Delsarte–Yudin bounds for 96 axes on ℝP⁴ with the Coulomb repulsion 1/r

N = 96 undirected axes in ℝ⁵ act as classical particles. Two at an angle θ have the distance r = sin θ. The energy E sums 1/r over all 4560 pairs, and E₀ is its minimum.

Bounds are rounded outwards (lower ones down, upper ones up). Gaps come from the printed bounds, and shares of the gap are rounded so that they add up.

With t = cos²θ, a pair has f(t) = 1/(1 − t)^(1/2). The zonal polynomials of ℝP⁴ are P₁ = (5t − 1)/4, P₂ = (21t² − 14t + 1)/8, P₃ = (429t³ − 495t² + 135t − 5)/64, P₄ = (2431t⁴ − 4004t³ + 2002t² − 308t + 7)/128, P₅ = (29393t⁵ − 62985t⁴ + 46410t³ − 13650t² + 1365t − 21)/512, … By the addition theorem, each structure factor S_k = 1 + (1/48) Σ_pairs P_k(t) is a sum of squares. For h = Σ c_k P_k,
E = 4608 c₀ − 48 h(1) + Σ_pairs (f − h) + 48 Σ_(k≥1) c_k S_k,
so E₀ ≥ 4608 c₀ − 48 h(1) if h ≤ f and c₁, c₂, … ≥ 0.

Where should h touch f? The uniform moments are ⟨t^j⟩ = 1/5, 3/35, 1/21, 1/33, 3/143, … If S₁ to S_m vanished, a particle's 95 partners would have Σ t^j = 96⟨t^j⟩ − 1 = 91/5, 253/35, 25/7, 21/11, 145/143, … up to j = m. Rule m, the Gauss or Radau quadrature for these sums, puts w partners at each root t of a polynomial. As f's derivatives are nonnegative, its Hermite interpolant there is an h ≤ f. Each has c_k ≥ 0, and proves E₀ ≥ 48 Σ w f. The last column is the rule's own 1 + Σ w P_(m+1)(t), which no real configuration can make negative. All entries are calculated from the unrounded t and w.
m | polynomial | t (w) | f(t) | lower bound | S_(m+1)
1 | 475t − 91 | 0.192 (95) | 1.112 | 5071 | −9.8
2 | t(637t − 253) | 0 (49.18), 0.397 (45.82) | 1.000, 1.288 | 5193.3 | −4.7
3 | 1701t² − 994t + 61 | 0.070 (68.98), 0.515 (26.02) | 1.037, 1.435 | 5225.68 | −1.5
4 | t(671t² − 470t + 55) | 0 (27.66), 0.149 (47.01), 0.552 (20.32) | 1.000, 1.084, 1.494 | 5230.76 | 1.8
At m = 5, 1859t³ − 605t² − 255t + 25 has a root outside (0, 1). Rule 4 has S₆ = 3.2, S₇ = −2.0, S₈ = 2.2, S₉ = 0.91, S₁₀ = 1.3.

For an explicit h of degree 4, round the nodes to 0, 0.15, 0.15, 0.55, 0.55 (doubled where h is tangent). Calculated unrounded and shown to 5 decimals, f's divided differences are
order 0: 1, 1.08465, 1.08465, 1.49071, 1.49071
order 1: 0.56435, 0.63803, 1.01515, 1.65635
order 2: 0.49121, 0.9428, 1.60299
order 3: 0.82106, 1.65049
order 4: 1.50806
h = 1 + 0.56435t + 0.49121t(t − 0.15) + 0.82106t(t − 0.15)² + 1.50806t(t − 0.15)²(t − 0.55)
= 1 + 0.49048t + 0.52766t² − 0.4608t³ + 1.50806t⁴
= 1.16708 + 0.89995 P₁ + 0.61716 P₂ + 0.30181 P₃ + 0.0794 P₄.
Here f − h = t(t − 0.15)²(t − 0.55)² f⁽⁵⁾(ξ)/120 ≥ 0, h(1) = 3.0654 and E₀ ≥ 5230.7.

Rule 4 violates S₇ ≥ 0. Linear programs go further, with h ≤ f proved in interval arithmetic.
degree | k > 4 held at S_k ≈ 0 | nearest shells t (w) with w ≥ 0.01, uncertified | lower bound | next S_k ≤ −0.002 (k ≤ 18) | seconds
7 | 7 | 0.022 (40.23), 0.184 (35.48), 0.558 (19.29) | 5231.14 | S₈ = −0.12 | 0.08
8 | 7, 8 | 0.034 (33.22), 0.189 (33.61), 0.558 (19.2) | 5231.16 | – | 0.09

The best of 881 numerical descents has, numerically, 96 inequivalent sites, with t from 0 to 0.654. Its verified energy gives 5231.16 ≤ E₀ ≤ 5232.26. Random positions average 5372.1, so the correlation energy (the amount that the upper bound saves) is 139.8. Relative to the correlation energy, the gap is 115% at degree 1, 28% at 2, 4.7% at 3, 1.1% at 4, 0.80% at 7 and 0.79% at 8.

Of the remaining gap of 1.10, Σ (f − h) supplies 53.1% (all shares are uncertified, and from unrounded values). Here the trial's pairs are assigned to the relaxed optimum's nearest shell in t:
r | partners, relaxed | partners, trial | share of gap
0.665 | 19.2 | 20.29 | 46.5%
0.900 | 33.6 | 27.44 | 6.2%
0.983 | 33.2 | 32.63 | 0.4%
1.000 | 8.97 | 14.65 | under 0.1%
The S_k supply 46.9%. Forbidding P_k at degree 8 adds the last column to the relative gap. A 0 means zero within the solvers' tolerance.
k | c_k | relaxed S_k | trial S_k | share of gap | loss
1 | 0.904 | 0 | 1.6×10⁻⁵ | 0.1% | 410%
2 | 0.625 | 0 | 0.00028 | 0.8% | 99%
3 | 0.311 | 0 | 0.0027 | 3.7% | 25%
4 | 0.0861 | 0 | 0.028 | 10.6% | 3.0%
5 | 0 | 2.1 | 2.4 | 0% | 0
6 | 0 | 2.1 | 1.2 | 0% | 0
7 | 0.00876 | 0 | 0.49 | 18.9% | 0.29%
8 | 0.00402 | 0 | 0.72 | 12.8% | 0.016%

No slack term can exceed the gap, so a ground state has every r ≥ 0.26 (by interval bounds on the last f − h; the trial's least is 0.588) and S₁ ≤ 1.10/(48c₁) ≤ 0.026.